Closed-walk bounds for the Γ-matrix Kitaev model on the line graph of the martini lattice, K = (1, 1, 1)

Spins 3/2, each with five anticommuting Hermitian matrices Γ that square to 1, sit on the infinite line graph of the martini lattice (a site on each of its bonds, with two sites joined if those bonds meet). Its 2D cell has six sites (A1 to A3, B1 to B3), and A2(1,−1) is A2 shifted by (1,−1) cells. Each cell's twelve bonds form three symmetry classes:
class 1, K₁ = 1: A1–B1, A1–B2, A2–B1, A2–B3, A3–B2, A3–B3 (making hexagons)
class 2, K₂ = 1: B1–B2, B1–B3, B2–B3 (making triangles)
class 3, K₃ = 1: A1–A2(1,−1), A1–A3(0,−1), A2–A3(−1,0) (making triangles)
A site uses a different Γ for each of its bonds in H = Σ K ΓᵢΓⱼ. Bound the ground-state energy per site, e, without assuming a flux sector.

Bounds are rounded outwards (lower ones down, upper ones up), and any percentage after “over” down. Gaps come from the printed bounds.

Kitaev's mapping turns H into free Majorana fermions with conserved bond signs uᵢⱼ = −uⱼᵢ = ±1. For the best signs, e = −⟨|ε|⟩/2, averaged over the eigenvalues ε of Mᵢⱼ = iKuᵢⱼ. Row sums show |ε| ≤ 4. The moments μₙ = ⟨εⁿ⟩ count closed walks, and odd loops cancel against their reverses. Let w₁, w₂ be the mean product of iu around these loops, from −1 (π flux) to 1:
w₁: A1–B1–B3–B2, three squares a cell
w₂: A1–B1–A2–B3–A3–B2, one hexagon a cell
With ΣK² = 4 at A1 and 4 at B1,
  μ₂ = 4
  μ₄ = 28 + 4w₁
  μ₆ = 227 + 66w₁ + 2w₂
  μ₈ = 1976 + 848w₁ + 40w₂ + 16v
where −1 ≤ v ≤ 1 averages the three further loops a cell that 8 steps can trace.

Cauchy–Schwarz gives e ≥ −√μ₂/2 ≥ −1.0000. An even polynomial that touches t = |ε| from above at 3/2 and 5/2 uses more:
  17775 + 15244t² − 1328t⁴ + 64t⁶ − 30720t = (2t − 3)²(2t − 5)²(79 + 32t + 4t²) ≥ 0.
Averaging gives 30720⟨|ε|⟩ ≤ 56095 − 1088w₁ + 128w₂, which is at most 57311, at w₁ = −1 and w₂ = 1. So e ≥ −57311/61440 > −0.9328.

For a trial sector, take u = 1 along each bond as listed, but −1 on B1–B3, A1–A2(1,−1) and A2–A3(−1,0), repeated in every cell. Then w₁ = −1 and w₂ = 1, and this sector has μ₄ = 24 and μ₆ = 163. Hölder's inequality gives e ≤ −√(μ₂³/μ₄)/2 ≤ −0.8164, and polynomials under |ε| of degree 8, 12 and 60 give −0.8713, −0.8931 and −0.9121. An uncertified band sum is −0.9121.

Any even polynomial above |ε| on [0, 4] bounds e from below once every loop is given its worst flux. A linear program picks one of each degree, and Sturm's theorem checks it. An entry keeps the bound of an earlier polynomial, of the same or a lower degree, where that is higher. The last two columns describe the uncertified optimum, and like the gap they use the loop relations.
degree | loop types | e ≥ | with loop relations | relative gap to −0.9121 | touches at t | w₁, w₂
2 | 0 | −1.0000 | −1.0000 | 9.6% | 2.0 | –
4 | 1 | −0.9701 | −0.9701 | 6.4% | 1.8, 4.0 | −1
6 | 2 | −0.9287 | −0.9287 | 1.8% | 1.2, 2.6 | −1, 1
8 | 3 | −0.9275 | −0.9245 | 1.4% | 1.1, 2.6, 4.0 | −1, 1
10 | 7 | −0.9166 | −0.9146 | 0.27% | 0.8, 2.1, 2.8 | −1, 1
12 | 58 | −0.9166 | −0.9140 | 0.21% | 0.8, 2.1, 2.8, 4.0 | −1, 1
14 | 281 | −0.9166 | −0.9131 | 0.11% | 0.7, 1.9, 2.6, 2.9 | −1, 1
The 7427 loop relations at degree 14 are among the linear inequalities that follow when two loops' signs fix that of a third.

The best lower bound is the table's entry for degree 14 with loop relations, from a separate polynomial that isn't printed. So −0.9131 ≤ e ≤ −0.9121. At degree 14 with the loop relations, w₁ ≥ −0.95 would force e ≥ −0.9118, so over 97% of those squares have π flux; and w₂ ≤ 0.9 would force e ≥ −0.9119, so over 95% of those hexagons have zero flux.